Energy bounds for the spin-1 transverse-field Ising chain with copper-mean bonds

An infinite chain has spins Sₙ of length 1 (ħ = 1). A bond of type A adds −SˣₙSˣₙ₊₁ to H, and one of type B adds −0.75 SˣₙSˣₙ₊₁. Each site adds −0.5 Sᶻₙ. The letters are those of the infinite word that A → ABB, B → A generates. Bound the ground-state energy per site, e.

Bounds are rounded outwards (lower ones down, upper ones up). Gaps come from the printed bounds.

The word begins ABBAAABBABBABBAAABBAAABB. The letter counts transform by [[1, 1], [2, 0]], with leading eigenvalue 2, so A and B have frequencies 1/2 and 1/2. Counting longer words in the substituted ones gives theirs likewise. Share each term equally among the windows of three spins that hold it. H is the sum of the windows' operators, so e is at least the mean of their lowest levels.

bonds | frequency | operator | lowest level
AA | 1/4 | −0.5 Sˣ₁Sˣ₂ − 0.5 Sˣ₂Sˣ₃ − (1/6) Sᶻ₁ − (1/6) Sᶻ₂ − (1/6) Sᶻ₃ | −1.06950
AB | 1/4 | −0.5 Sˣ₁Sˣ₂ − 0.375 Sˣ₂Sˣ₃ − (1/6) Sᶻ₁ − (1/6) Sᶻ₂ − (1/6) Sᶻ₃ | −0.95574
BA | 1/4 | −0.375 Sˣ₁Sˣ₂ − 0.5 Sˣ₂Sˣ₃ − (1/6) Sᶻ₁ − (1/6) Sᶻ₂ − (1/6) Sᶻ₃ | −0.95574
BB | 1/4 | −0.375 Sˣ₁Sˣ₂ − 0.375 Sˣ₂Sˣ₃ − (1/6) Sᶻ₁ − (1/6) Sᶻ₂ − (1/6) Sᶻ₃ | −0.84343

So e ≥ −0.9562.

On four spins equal shares give −0.9562. Shares may depend on the word, if they still add up along the chain. These optimized and rounded ones do better:

bonds | frequency | operator | lowest level
AAA | 1/8 | −0.24 Sˣ₁Sˣ₂ − 0.52 Sˣ₂Sˣ₃ − 0.24 Sˣ₃Sˣ₄ − 0.06 Sᶻ₁ − 0.18 Sᶻ₂ − 0.2 Sᶻ₃ − 0.06 Sᶻ₄ | −1.0631
AAB | 1/8 | −0.24 Sˣ₁Sˣ₂ − 0.66 Sˣ₂Sˣ₃ − 0.41 Sˣ₃Sˣ₄ − 0.06 Sᶻ₁ − 0.22 Sᶻ₂ − 0.32 Sᶻ₃ − 0.14 Sᶻ₄ | −1.4171
ABB | 1/4 | −0.1 Sˣ₁Sˣ₂ − 0.2 Sˣ₂Sˣ₃ − 0.13 Sˣ₃Sˣ₄ − 0.02 Sᶻ₁ − 0.08 Sᶻ₂ − 0.12 Sᶻ₃ − 0.04 Sᶻ₄ | −0.4710
BAA | 1/8 | −0.4 Sˣ₁Sˣ₂ − 0.66 Sˣ₂Sˣ₃ − 0.24 Sˣ₃Sˣ₄ − 0.14 Sᶻ₁ − 0.32 Sᶻ₂ − 0.24 Sᶻ₃ − 0.06 Sᶻ₄ | −1.4134
BAB | 1/8 | −0.4 Sˣ₁Sˣ₂ − 0.8 Sˣ₂Sˣ₃ − 0.41 Sˣ₃Sˣ₄ − 0.14 Sᶻ₁ − 0.36 Sᶻ₂ − 0.36 Sᶻ₃ − 0.14 Sᶻ₄ | −1.7678
BBA | 1/4 | −0.14 Sˣ₁Sˣ₂ − 0.22 Sˣ₂Sˣ₃ − 0.1 Sˣ₃Sˣ₄ − 0.04 Sᶻ₁ − 0.1 Sᶻ₂ − 0.08 Sᶻ₃ − 0.02 Sᶻ₄ | −0.4918

So e ≥ −0.9484.

From above, cut the chain into blocks in symmetrized ground states, so that cut bonds average to zero. For example, open blocks have ground energies −1.307 for A, −1.164 for B, −3.373 for AAA, −3.169 for AAB, −2.946 for ABB and −2.966 for BAB. Optimized cuts give e ≤ −0.617 for blocks of up to 2 spins, −0.776 for 4, −0.830 for 6, −0.861 for 8 and −0.881 for 10. With up to six, the main blocks are BAAAB (56% of the spins), ABBA (31%) and AAA (12%). After 10 substitutions A and B become blocks of 1365 and 683 spins that tile the chain with the frequencies of A and B. On them, matrix-product states of bond dimension 16 have energies of at most −1292.749 and −646.491, so the mean energy over the mean length gives e ≤ −0.94689.

In the optimized lower bounds below, each window may pass to the next any operator on their common spins, which can beat the shares printed above. A gap is the distance to −0.94689, as a fraction of |e| ≈ 0.94689.

spins | words | equal shares | gap | optimized | gap | time
3 | 4 | −0.9562 | 0.98% | −0.9486 | 0.18% | 0.1 s
4 | 6 | −0.9562 | 0.98% | −0.94773 | 0.089% | 0.6 s

Hence −0.94773 ≤ e ≤ −0.94689. The lower bound comes from the optimized windows of four spins in this table, by a separate certificate that is not printed.